The magnetization curve of the spin-(2, ½, ½) Heisenberg diamond chain

Each cell n ∈ ℤ has spins aₙ, bₙ and cₙ of lengths 2, ½ and ½ (ħ = 1), and

H = H₀ − h Sᶻ_total, with H₀ = Σₙ [aₙ·bₙ + aₙ·cₙ + bₙ·aₙ₊₁ + cₙ·aₙ₊₁ − 1.5 bₙ·cₙ].

Bound M, the ground state's Sᶻ per cell, for h ≥ 0.

Bounds on energies, M and h are rounded outwards (lower ones down, upper ones up). Widths come from the printed bounds.

Let e(h) be the ground-state energy per cell. At h = 2.5, the translates of

K = a₂·b₂ + a₂·c₂ + b₁·a₂ + c₁·a₂ − 0.75 b₁·c₁ − 0.75 b₂·c₂ − 2.5 aᶻ₂ − 1.25 bᶻ₁ − 1.25 bᶻ₂ − 1.25 cᶻ₁ − 1.25 cᶻ₂

add up to H. The lowest sectors of K begin at −7.913 for total Sᶻ = 0 (16 states), −7.9274 for 1 (15), −7.405 for 2 (11) and −6.095 for 3 (5). So e(2.5) ≥ −7.928.

Below, L ≤ e comes in the same way from clusters of up to eight spins, with the best added operator that cancels between translates. These are separate certificates, which are not printed, and L(2.5) = −7.797 improves on the bound from K. A matrix-product state with ⟨H₀⟩ ≤ ε and magnetization m (both rounded safely) gives e ≤ U = ε − hm, rounded up. Reversing all spins shows that M ≥ 0 for h > 0. A ground state at h is a trial state at h′, so (h′ − h)M ≤ U(h) − L(h′), and the best h′ on each side gives the last column. A cluster certificate proves M = 3 for h > 6.001.

h | ε | m | U | L | proved M
0 | −5.2688 | 1 | −5.2688 | −5.37501 | within ±1.02
0.5 | −5.2688 | 1 | −5.7688 | −5.822 | 0.78 to 1.02
1 | −5.2688 | 1 | −6.2688 | −6.304 | 0.89 to 1.02
1.5 | −5.2688 | 1 | −6.7688 | −6.796 | 0.946 to 1.029
2 | −5.2688 | 1 | −7.2688 | −7.293 | 0.964 to 1.057
2.5 | −5.2688 | 1 | −7.7688 | −7.797 | 0.97 to 1.20
3 | −4.6349 | 1.2235 | −8.3054 | −8.368 | 1.01 to 1.50
3.5 | −3.7727 | 1.489 | −8.9842 | −9.054 | 1.23 to 1.76
4 | −2.7852 | 1.7523 | −9.7944 | −9.861 | 1.48 to 2.02
4.5 | −1.6848 | 2.0116 | −10.737 | −10.801 | 1.75 to 2.29
5 | −0.4051 | 2.281 | −11.8101 | −11.879 | 2.01 to 2.51
5.5 | 1.0107 | 2.5506 | −13.0176 | −13.063 | 2.27 to 2.72
6 | 3.62501 | 3 | −14.37499 | −14.37501 | 2.62 to 3
6.5 | 3.625 | 3 | −15.875 | −15.875 | 3

The trial energy −5.2688 − h exceeds L(0) by at most 0.107 and L(2.5) by at most 0.0282, so 1 − 0.107/h ≤ M ≤ 1 + 0.0282/(2.5 − h) in between. For 0.625 ≤ h ≤ 1.875, this keeps M within 0.82 to 1.05, where 1 is 1/3 of saturation. The trial state at h = 0 has, averaged over n, ⟨aᶻₙ⟩ = 1.750, ⟨bᶻₙ⟩ = −0.375, ⟨cᶻₙ⟩ = −0.375, ⟨aₙ·bₙ⟩ = −1.224, ⟨aₙ·cₙ⟩ = −1.224, ⟨bₙ·aₙ₊₁⟩ = −1.224, ⟨cₙ·aₙ₊₁⟩ = −1.224 and ⟨bₙ·cₙ⟩ = 0.250.

At h = 1.5, the rows 0.5 and 2.5 give (−5.822 + 6.7688)/1 ≤ M ≤ (−6.7688 + 7.797)/1. That interval depends on the cluster (a run of sites in the order a₁, b₁, c₁, a₂, …) as follows.

best of up to three clusters of each length, by the sum of both L | L(0.5) | L(2.5) | M(1.5) | width, as a part of saturation | time
a₁…a₂ | −5.942 | −8.317 | 0.82 to 1.55 | 24% | 0.2 s
a₁…b₂ | −5.914 | −8.139 | 0.85 to 1.38 | 18% | 0.5 s
a₁…c₂ | −5.87501 | −7.87501 | 0.89 to 1.11 | 7.3% | 0.9 s
b₁…b₃ | −5.839 | −7.812 | 0.92 to 1.05 | 4.3% | 3 s
first table (up to 8 spins) | −5.822 | −7.797 | 0.946 to 1.029 | 2.8% | 11 s

The rounded table can't prove an exactly flat plateau, but it limits how wide one can be. A state of magnetization M has ⟨H₀⟩ ≥ L + hM for every row of the first table. To be a ground state it must lie at or below every trial energy, which is possible only between the fields listed here for chosen values of M.

M | ⟨H₀⟩ ≥ | lowest h | highest h
0 | −5.37501 | 0 | (−5.2688 + 5.37501)/1 ≤ 0.11
1 | −5.293 | 0 | (−4.6349 + 5.293)/(1.2235 − 1) ≤ 2.95
2 | −1.801 | (−1.801 + 2.7852)/(2 − 1.7523) ≥ 3.97 | (−0.4051 + 1.801)/(2.281 − 2) ≤ 4.97